Checking a proposed bound for an Ising–XXZ model on a pentagon

Each site has a spin ½ with Pauli matrices X, Y, Z, and a string is a product of these. A bound on the lowest eigenvalue E₀ is claimed by adding the numbered lines. Is the proof sound, and is the claim true?
  (a) H = 2Z₁Z₂ + 2Z₁Z₅ + 2Z₂Z₃ + 2Z₃Z₄ + 2Z₄Z₅ + 3X₁X₂ + 3Y₁Y₂ + 3X₃X₄ + 3Y₃Y₄
    (1) 2Z₁Z₂ ≥ −2
    (2) 3X₁X₂ + 3Y₁Y₂ + 2Z₁Z₅ ≥ −√22, as these anticommute
    (3) 2Z₂Z₃ + 3X₃X₄ ≥ −√13, as these anticommute
    (4) 2Z₃Z₄ ≥ −2
    (5) 3Y₃Y₄ + 2Z₄Z₅ ≥ −√13, as these anticommute
    Claim: E₀ ≥ −4 − 2√13 − √22
  (b) H = Z₁Z₂ + Z₁Z₅ + Z₂Z₃ + Z₃Z₄ + Z₄Z₅ + X₂X₃ + Y₂Y₃ + X₄X₅ + Y₄Y₅
    (1) Z₁Z₂ + X₂X₃ ≥ −√2, as these anticommute
    (2) Z₂Z₃ ≥ −1
    (3) Y₂Y₃ ≥ −1
    (4) Z₃Z₄ + X₄X₅ ≥ −√2, as these anticommute
    (5) Z₁Z₅ + Y₄Y₅ ≥ −√2, as these anticommute
    (6) Z₄Z₅ ≥ −1
    Claim: E₀ ≥ −3 − 3√2
  (c) H = 4Z₁Z₂ + 4Z₁Z₅ + 4Z₂Z₃ + 4Z₃Z₄ + 4Z₄Z₅ + 3X₁X₅ + 3Y₁Y₅ + 3X₃X₄ + 3Y₃Y₄
    (1) 4Z₁Z₂ + 3X₁X₅ ≥ −5, as these anticommute
    (2) 4Z₂Z₃ + 3X₃X₄ ≥ −5, as these anticommute
    (3) 4Z₃Z₄ ≥ −4
    (4) 3Y₃Y₄ ≥ −3
    (5) 4Z₁Z₅ ≥ −4
    (6) 4Z₄Z₅ + 3Y₁Y₅ ≥ −5, as these anticommute
    Claim: E₀ ≥ −26

Proved bounds are rounded outwards (lower ones down, upper ones up). Percentages come from the rounded numbers as printed.

(a) Line by line:
(1) (2Z₁Z₂)² = 4, so the minimum is −2.
(2) X₁X₂ and Y₁Y₂ commute, and leave the cross term 2(3X₁X₂)(3Y₁Y₂) = −18Z₁Z₂. The square is 22 − 18Z₁Z₂, so the minimum is −2√10, not −√22.
(3) (2Z₂Z₃ + 3X₃X₄)² = 13, so the minimum is −√13.
(4) (2Z₃Z₄)² = 4, so the minimum is −2.
(5) (3Y₃Y₄ + 2Z₄Z₅)² = 13, so the minimum is −√13.
The left sides add up to H. With line (2) corrected, the argument proves only E₀ ≥ −2 − 2√10 − √13 − 2 − √13 = −4 − 2√10 − 2√13 ≥ −17.5357, against the claimed −4 − 2√13 − √22 ≈ −15.9015.

For an upper bound, take these blocks side by side (unnormalized, with Z = 1 on ↑):
  3|↑↓↑⟩ − 4|↓↑↑⟩ on sites 1, 2 and 5, with ⟨Z₂⟩ = 7/25, ⟨Z₅⟩ = 1, ⟨X₁X₂⟩ = ⟨Y₁Y₂⟩ = −24/25, ⟨Z₁Z₂⟩ = −1, ⟨Z₁Z₅⟩ = −7/25
  4|↑↓⟩ − 3|↓↑⟩ on sites 3 and 4, with ⟨Z₃⟩ = 7/25, ⟨Z₄⟩ = −7/25, ⟨X₃X₄⟩ = ⟨Y₃Y₄⟩ = −24/25, ⟨Z₃Z₄⟩ = −1
A term's mean is the product of its parts' means in the blocks. This gives ⟨H⟩ = 2·(−1) + 2·(−7/25) + 2·(7/25)·(7/25) + 2·(−1) + 2·(−7/25) + 3·(−24/25) + 3·(−24/25) + 3·(−24/25) + 3·(−24/25) = −16.4832. That is below the claimed bound, so the claim is false.

Hence −17.5357 ≤ E₀ ≤ −16.4832, a gap of 6.4% of the trial energy's depth below the spectrum's mean (at 0). Numerically (uncertified) E₀ ≈ −16.6343, so the lower bound has 86% of the slack.

(b) Line by line:
(1) (Z₁Z₂ + X₂X₃)² = 2, so the minimum is −√2.
(2) (Z₂Z₃)² = 1, so the minimum is −1.
(3) (Y₂Y₃)² = 1, so the minimum is −1.
(4) (Z₃Z₄ + X₄X₅)² = 2, so the minimum is −√2.
(5) (Z₁Z₅ + Y₄Y₅)² = 2, so the minimum is −√2.
(6) (Z₄Z₅)² = 1, so the minimum is −1.
The left sides add up to H. So the proof is sound, and E₀ ≥ −3 − 3√2 ≥ −7.2427.

For an upper bound, start from the uniform mixture with Z₂Z₃ = Y₂Y₃ = Z₄Z₅ = Y₄Y₅ = −1. With c = cos θ and s = sin θ, U = exp(iθG/2) has U†PU = cP + i·sPG if P anticommutes with G. Apply U in turn for
  G = Z₁X₂Y₃, c₁ = 15/17, s₁ = −8/17
  G = Y₂X₃Z₄, c₂ = 40/41, s₂ = −9/41
  G = Z₁Y₄X₅, c₃ = 40/41, s₃ = −9/41
Only products of the fixed strings have nonzero means in the starting state, so ⟨Z₁Z₂⟩ = s₁c₂ = −320/697, ⟨Z₁Z₅⟩ = c₂s₃ = −360/1681, ⟨Z₂Z₃⟩ = ⟨Z₄Z₅⟩ = −1, ⟨Z₃Z₄⟩ = c₁s₂c₃ + s₁s₃ = −144/1681, ⟨X₂X₃⟩ = ⟨Y₂Y₃⟩ = −c₁c₂ = −600/697, ⟨X₄X₅⟩ = ⟨Y₄Y₅⟩ = −c₂c₃ = −1600/1681. This gives ⟨H⟩ = −320/697 − 360/1681 − 1 − 144/1681 − 1 − 600/697 − 600/697 − 1600/1681 − 1600/1681 ≤ −6.3842.

Hence −7.2427 ≤ E₀ ≤ −6.3842, a gap of 13% of the trial energy's depth below the spectrum's mean (at 0). Numerically E₀ ≈ −6.4186, so the lower bound has 96% of the slack.

(c) Line by line:
(1) (4Z₁Z₂ + 3X₁X₅)² = 25, so the minimum is −5.
(2) (4Z₂Z₃ + 3X₃X₄)² = 25, so the minimum is −5.
(3) (4Z₃Z₄)² = 16, so the minimum is −4.
(4) (3Y₃Y₄)² = 9, so the minimum is −3.
(5) (4Z₁Z₅)² = 16, so the minimum is −4.
(6) (4Z₄Z₅ + 3Y₁Y₅)² = 25, so the minimum is −5.
The left sides add up to H. So the proof is sound, and E₀ ≥ −26.

For an upper bound, take these blocks side by side:
  3|↑↓⟩ − 2|↓↑⟩ on sites 1 and 5, with ⟨Z₁⟩ = 5/13, ⟨Z₅⟩ = −5/13, ⟨X₁X₅⟩ = ⟨Y₁Y₅⟩ = −12/13, ⟨Z₁Z₅⟩ = −1
  3|↓↑↓⟩ − 2|↓↓↑⟩ on sites 2, 3 and 4, with ⟨Z₂⟩ = ⟨Z₃Z₄⟩ = −1, ⟨Z₄⟩ = ⟨Z₂Z₃⟩ = −5/13, ⟨X₃X₄⟩ = ⟨Y₃Y₄⟩ = −12/13
This gives ⟨H⟩ = 4·(5/13)·(−1) + 4·(−1) + 4·(−5/13) + 4·(−1) + 4·(−5/13)·(−5/13) + 3·(−12/13) + 3·(−12/13) + 3·(−12/13) + 3·(−12/13) = −3644/169 ≤ −21.5621.

Hence −26 ≤ E₀ ≤ −21.5621, a gap of 21% of the trial energy's depth below the spectrum's mean (at 0). Numerically E₀ ≈ −21.9832, so the lower bound has 91% of the slack.